Cutting an acyclic C₁₄H₁₆ hydrocarbon into fragments: lower bounds in the Hubbard model

The molecule is C₁₄H₁₆, with the SMILES C=CC=C(C=C)C=CC(C=C)=CC=C. Its 14 carbons, numbered in that order, have one π orbital each, and the 13 bonds are 1–2–3–4–5–6, 7–8–9–10–11, 12–13–14, 4–7 and 9–12. The Hamiltonian is H = −t Σ hᵢⱼ + U Σ nᵢ↑nᵢ↓, where hᵢⱼ = Σσ (c†ᵢσ cⱼσ + h.c.) hops along a bond. Here t = 1 and U = 8, so energies are in units of t.

We bound E₀, the lowest energy of this finite lattice model with 14 π electrons, using interacting pieces of at most five atoms.

Bounds are rounded outwards (lower ones down, upper ones up). Gaps and percentages come from the printed numbers.

From above, the best determinant found, which breaks spin symmetry with |n↑ − n↓| up to 0.97, gives −3.195 and a matrix-product state of bond dimension 200 gives E₀ ≤ −4.365, with a hopping energy of −8.27. For a lower bound, put xᵢ = nᵢ − 1 and qᵢ = xᵢ²/2. Since Σxᵢ = 0, the on-site terms equal 8Σqᵢ. If H is cut into pieces, E₀ is at least the sum of their lowest eigenvalues, each taken over all electron numbers N and spins S (Anderson's bound).

Start with the connected triples. Each term is shared equally among those of the 14 pieces that contain it. Like pieces share a row.

piece | how many | N, S | energy ≥
−h₁₂ − (1/2)h₂₃ + 8q₁ + 4q₂ + 2q₃ | 2 | 3, 1/2 | −0.7116
−(1/2)h₂₃ − (1/3)h₃₄ + 4q₂ + 2q₃ + (4/3)q₄ | 2 | 3, 1/2 | −0.4025
−(1/3)(h₃₄ + h₄₅) + 2q₃ + (4/3)q₄ + (8/3)q₅ | 4 | 3, 1/2 | −0.3244
−(1/3)(h₃₄ + h₄₇) + 2(q₃ + q₇) + (4/3)q₄ | 2 | 3, 1/2 | −0.3474
−(1/3)h₄₅ − h₅₆ + (4/3)q₄ + (8/3)q₅ + 8q₆ | 2 | 3, 1/2 | −0.7231
−(1/3)h₄₇ − (1/2)h₇₈ + (4/3)q₄ + 2(q₇ + q₈) | 2 | 3, 1/2 | −0.5035

So E₀ ≥ −2×0.7116 − 2×0.4025 − 4×0.3244 − 2×0.3474 − 2×0.7231 − 2×0.5035 = −6.6738. The pieces' ground states disagree: ⟨h₂₃⟩ is 0.54 in {1, 2, 3} but 0.91 in {2, 3, 4} (the symmetry-averaged trial state has 0.49), and ⟨q₄⟩ is 0.014 in {4, 5, 6} but 0.076 in {3, 4, 7} (the trial state has 0.047). Moving a little of a term to the piece where it contributes the higher energy raises the sum.

The next table tunes the shares, then adds a free-electron piece that spans the whole graph (its minimum is −Σ|one-electron levels|), and then lets overlapping pieces trade terms Sᵢ·Sⱼ, xᵢxⱼ and longer hops that cancel in the sum. A piece that lies inside a larger one is dropped.

pieces | how many | atoms in each | equal | tuned | free piece | trades | gap/hopping energy | seconds
bonds | 13 | 2 | −10.528 | −10.210 | −9.874 | −9.874 | 67% | 1.2
stars (an atom and its neighbours) | 10 | 3–4 | −6.220 | −5.009 | −5.009 | −4.909 | 6.6% | 2.4
connected triples | 14 | 3 | −6.674 | −5.446 | −5.446 | −5.350 | 12% | 2.8
connected sets of four | 17 | 4 | −6.609 | −4.826 | −4.826 | −4.700 | 4.1% | 9.1
bonds with all their neighbours | 9 | 4–5 | −6.148 | −4.690 | −4.690 | −4.607 | 2.9% | 6.8

For the bonds with all their neighbours, the three steps remove 82%, 0% and 5% of the equal shares' gap.

Here is a whole certificate on the bonds with all their neighbours, with the shares from the column “tuned” rounded. Two pieces are left with no terms. Copies are images under the twofold symmetry of H. A piece's slack is its mean in the symmetry-averaged trial state less its bound.

piece | copies | N, S | energy ≥ | slack
−(h₁₂ + h₂₃) − 0.4h₃₄ + 8(q₁ + q₂) + 6.7q₃ − 0.2q₄ | 2 | 4, 0 | −0.889 | 0.036
−0.3(h₃₄ + h₄₇) − 0.8h₄₅ − h₅₆ + 0.7q₃ + 4.2q₄ + 8(q₅ + q₆) | 2 | 5, 1/2 | −0.872 | 0.051
−0.3(h₃₄ + h₇₈) − 0.2h₄₅ − 0.5h₄₇ + 0.6q₃ + 3.9q₄ + 4.9q₇ + 0.3q₈ | 2 | 5, 1/2 | −0.430 | 0.059
−0.2(h₄₇ + h₈₉) − 0.4h₇₈ + 0.1(q₄ + q₉) + 2.8(q₇ + q₈) | 1 | 4, 0 | −0.332 | 0.054

So E₀ ≥ −2×0.889 − 2×0.872 − 2×0.430 − 0.332 = −4.714. The slacks of all copies add up to 0.346, which is this certificate's gap up to rounding, and 34% of that lies in the piece on {3, 4, 5, 7, 8} and its image. The best entry in the table of all the cuts gives −4.607 ≤ E₀ ≤ −4.365.